A one-dimensional cluster A₃B₂ with contact forces

The real line holds three bosons A of mass 4 and two bosons B of mass 1. H = Σpᵢ²/2mᵢ + Σgᵢⱼδ(xᵢ − xⱼ) over ten pairs (ħ = 1), where g(AA) = −2, g(AB) = −3 and g(BB) = −1. Is A₃B₂ stable, and where is the bottom E of its spectrum?

Decimal bounds, including those on the margin of stability, are rounded outwards (lower ones down, upper ones up). Percentages come from the printed bounds.

A pair of reduced mass μ has the cusp exp(−κ|x|), with κ = −μg: κ(AA) = 2 × 2 = 4, κ(AB) = 3 × 4/5 = 12/5 and κ(BB) = 1 × 1/2 = 1/2. So A₂ is bound at −½ × 4 × 2 = −4, AB is bound at −½ × 12/5 × 3 = −18/5 and B₂ is bound at −½ × 1/2 × 1 = −1/4.

Hall–Post: the internal kinetic energy is the sum of the pairs' relative ones with weights (mᵢ + mⱼ)/14, and each weight divides that pair's energy. That gives E ≥ −3 × 4/(4/7) − 6 × (18/5)/(5/14) − (1/4)/(1/7) = −8323/100 = −83.2300.

Barta: E is at least the least Hψ/ψ of any positive ψ. The product ψ of the ten cusps cancels every δ, and decays in each gap at the rate a = Σκ of the pairs spanning it. With vᵢ = −∂ᵢ ln ψ/mᵢ, the six orderings up to reflection have
ordering | a | v | Hψ/ψ = −Σ½mv² | probability, rounded to sum to 1
AAABB | 64/5, 88/5, 72/5, 77/10 | −16/5, −6/5, 4/5, 67/10, 77/10 | −512/25 − 72/25 − 32/25 − 4489/200 − 5929/200 = −7673/100 | 0.2145
AABAB | 64/5, 88/5, 157/10, 77/10 | −16/5, −6/5, 19/10, 2, 77/10 | −512/25 − 72/25 − 361/200 − 8 − 5929/200 = −6281/100 | 0.1968
AABBA | 64/5, 88/5, 157/10, 64/5 | −16/5, −6/5, 19/10, 29/10, 16/5 | −512/25 − 72/25 − 361/200 − 841/200 − 512/25 = −997/20 | 0.1184
ABAAB | 64/5, 157/10, 157/10, 77/10 | −16/5, −29/10, 0, 2, 77/10 | −512/25 − 841/200 − 8 − 5929/200 = −6233/100 | 0.2206
ABABA | 64/5, 157/10, 157/10, 64/5 | −16/5, −29/10, 0, 29/10, 16/5 | −512/25 − 841/200 − 841/200 − 512/25 = −4937/100 | 0.0663
BAAAB | 77/10, 157/10, 157/10, 77/10 | −77/10, −2, 0, 2, 77/10 | −5929/200 − 8 − 8 − 5929/200 = −7529/100 | 0.1834
The least value, in AAABB, proves E ≥ −7673/100 = −76.7300. The probabilities go as 1/Πa, halved for ABABA and BAAAB with no separate mirror image, and averaging with their unrounded values gives E ≤ −65.5529.

The v need not be a gradient. Squaring ∂ᵢ + mᵢvᵢ proves E ≥ −max Σ½mv² whenever the separation speeds of two neighbours, before and after their exchange, add up to at least −2g: 4 for AA, 6 for AB and 2 for BB. The optimum rounds to this, with v reversed and negated in mirror images.
ordering | v | Σ½mv²
AAABB | −3.09, −1.09, 0.91, 6.06, 7.06 | 66.4122
AABAB | −3.36, −1.36, 1.65, 2.5, 7.24 | 66.34845
AABBA | −3.54, −1.54, 1.71, 2.71, 3.97 | 66.4623
ABAAB | −3.63, −2.73, 0.26, 2.26, 7.18 | 66.20685
ABABA | −3.83, −2.75, 0, 2.75, 3.83 | 66.2381
BAAAB | −7.1, −2, 0, 2, 7.1 | 66.41
In AAABB, for instance, AA has 2 × 2 = 4, AB has 5.15 + 0.85 = 6 with AABAB and BB has 2 × 1 = 2. Hence E ≥ −66.4623.

For an upper bound, let the rate in a gap depend freely on the two groups that it separates: a = 13.6 for A–A₂B₂, 7.2 for B–A₃B, 18 for A₂–AB₂, 16.3 for AB–A₂B and 13.5 for B₂–A₃.
ordering | probability, rounded to sum to 1 | v | Σ½mv² | contacts Σga
AAABB | 0.2332 | −3.4, −1.1, 1.125, 6.3, 7.2 | 73.84 | −27.2 − 36 − 40.5 − 7.2 = −110.9
AABAB | 0.1932 | −3.4, −1.1, 1.7, 2.275, 7.2 | 63.26 | −27.2 − 54 − 48.9 − 21.6 = −151.7
AABBA | 0.1023 | −3.4, −1.1, 1.7, 2.7, 3.4 | 53.75 | −27.2 − 54 − 16.3 − 40.8 = −138.3
ABAAB | 0.2133 | −3.4, −2.7, 0, 2.275, 7.2 | 63.04 | −40.8 − 48.9 − 32.6 − 21.6 = −143.9
ABABA | 0.0565 | −3.4, −2.7, 0, 2.7, 3.4 | 53.53 | −40.8 − 48.9 − 48.9 − 40.8 = −179.4
BAAAB | 0.2015 | −7.2, −2.275, 0, 2.275, 7.2 | 72.54 | −21.6 − 32.6 − 32.6 − 21.6 = −108.4
The unrounded entries give E ≤ −65.9621, and sums of 3, 8 and 24 such functions, with identical particles told apart and then symmetrized, give −66.0105, −66.0803 and −66.0909 (4.1 s).

Against E ≤ −66.0909, relative gaps are 26% for Hall–Post, 16% for Barta and 0.40% for the unrounded v, whose bound is −66.3526 (10 ms). Uncertified, the optimum's multipliers (and the trial state) give probability 0.251 (0.239) to AAABB, 0.209 (0.213) to ABAAB and 0.214 (0.203) to BAAAB, the trial state's three likeliest orderings, while ⟨δ⟩ is 6.98 (7.07) for AA, 4.86 (4.80) for AB and 3.39 (3.36) for BB.

The same bound on the fragments gives thresholds of at least −39.0356 for B + A₃B, at least −29.4554 for A + A₂B₂, at least −18.9067 for AB + A₂B, −65/4 for B₂ + A₃ and at least −12.6744 for A₂ + AB₂. So A₃B₂ is stable, by at least 27.0553, or about 41% of |E|.